The one-dimensional soft-Coulomb model of [Be–H]⁺

Four electrons on a continuous line repel by w(r) = 1/√(r² + 1), in atomic units. Fixed nuclei of charges 4 and 1 at x = −2 and 2 attract each with v(x) = −4/√((x + 2)² + 1) − 1/√((x − 2)² + 1). E is the lowest singlet, and E′ the lowest triplet. Nuclear repulsion is not included.

Bounds, including those on v and orbital energies, are rounded outwards (lower ones down, upper ones up). Gaps come from the printed numbers.

Cutting the line at ±13 with Neumann conditions can only lower E, and v ≥ −0.429 outside. With one, two, three or four electrons out there, their repulsion dropped and the rest bounded as below, the energy is at least −7.358 − 0.429 = −7.787, −6.117 − 2 × 0.429 = −6.975, −3.459 − 3 × 0.429 = −4.746 or −4 × 0.429 = −1.716. So a lower bound for |x| < 13 holds on the whole line, up to −7.787.

At the nuclei, v(−2) = −4 − 1/√17 = −4.243 and v(2) = −4/√17 − 1 = −1.970. Inside the cuts, orbitals 1 to 5 have energies of at least −3.459, −2.286, −1.770, −1.434, −1.080. Dropping w gives E ≥ −2 × 3.459 − 2 × 2.286 = −11.490.

A preliminary trial state gives E ≤ −8.13. Bazley's inequality w ≥ P[P(w + c)⁻¹P]⁻¹P − c holds for any projection P and shift c > 0. If P keeps the orbital products with energy under the cutoff −8.13 + 6c, all others stay at or above −8.13, and a finite matrix gives the bound. Projected singly, the pairs in the orbitals (1,1,2,2), even or odd under exchange, would trade means for harmonic means:
pair | number | ⟨w⟩ | 1/⟨1/(w + 0.1)⟩ − 0.1
(1,1) even | 1 | 0.814 | 0.775
(1,2) odd | 3 | 0.642 − 0.086 ≈ 0.556 | 0.514
(1,2) even | 1 | 0.642 + 0.086 ≈ 0.728 | 0.661
(2,2) even | 1 | 0.608 | 0.511
First order is about −11.490 + 0.814 + 3 × 0.556 + 0.728 + 0.608 ≈ −7.672. The cutoff −7.53 keeps 147 singlets and gives −8.154. The best trial state's main configurations in the first eight orbitals have these uncertified weights.
orbitals | energy | in that matrix's lowest state | in the best trial state
(1,1,2,3) | −2 × 3.459 − 2.286 − 1.770 = −10.974 | 0.3812 | 0.3809
(1,1,2,2) | −2 × 3.459 − 2 × 2.286 = −11.490 | 0.2787 | 0.2777
(1,1,2,4) | −2 × 3.459 − 2.286 − 1.434 = −10.638 | 0.2650 | 0.2636
(1,1,3,4) | −2 × 3.459 − 1.770 − 1.434 = −10.122 | 0.0183 | 0.0191
(1,1,4,4) | −2 × 3.459 − 2 × 1.434 = −9.786 | 0.0077 | 0.0078
(1,1,2,5) | −2 × 3.459 − 2.286 − 1.080 = −10.284 | 0.0083 | 0.0077
(1,2,2,3) | −3.459 − 2 × 2.286 − 1.770 = −9.801 | 0.0069 | 0.0072
all others | – | 0.0339 | 0.0360

Rayleigh–Ritz with walls at ±13 gives upper bounds, and gaps are relative to w's effect, 3.35.
c | cutoff | Neumann states | lower | upper | gap | time
0.1 | −7.53 | 147 | −8.154 | −8.136 | 0.54% | 0.16 s
0.3 | −6.33 | 423 | −8.1438 | −8.1376 | 0.19% | 0.41 s
0.5 | −5.13 | 1060 | −8.1407 | −8.1381 | 0.078% | 1.4 s
So −8.1407 ≤ E ≤ −8.1381. Removing electrons in turn (the least spin is lowest, by Lieb–Mattis) leaves [Be–H]²⁺ in [−7.35680, −7.35603], costing 0.78130 to 0.78467, then [Be–H]³⁺ in [−6.11678, −6.11677], costing 1.23925 to 1.24003, then [Be–H]⁴⁺ in [−3.45873, −3.45872], costing 2.65804 to 2.65806.

The same method encloses the other state.
state | bound without w (inside the cuts) | main orbitals and weight | lower | upper | minus E
lowest triplet | −10.974 | (1,1,2,3), 66% | −8.0734 | −8.0705 | [0.0647, 0.0702]

Moving the two nuclei gives:
distance | nuclear repulsion | that plus E | E′ − E
3 | 4w(3) = 1.2649 | [−7.2143, −7.2084] | [0.1641, 0.1764]
3.5 | 4w(3.5) = 1.0989 | [−7.1951, −7.1892] | [0.1055, 0.1178]
4 | 4w(4) = 0.97014 | [−7.1706, −7.1679] | [0.0647, 0.0702]
4.5 | 4w(4.5) = 0.8677 | [−7.1567, −7.1503] | [0.0311, 0.0442]
5.5 | 4w(5.5) = 0.7155 | [−7.1394, −7.1324] | [0.0028, 0.0168]
The total rises at each step outwards.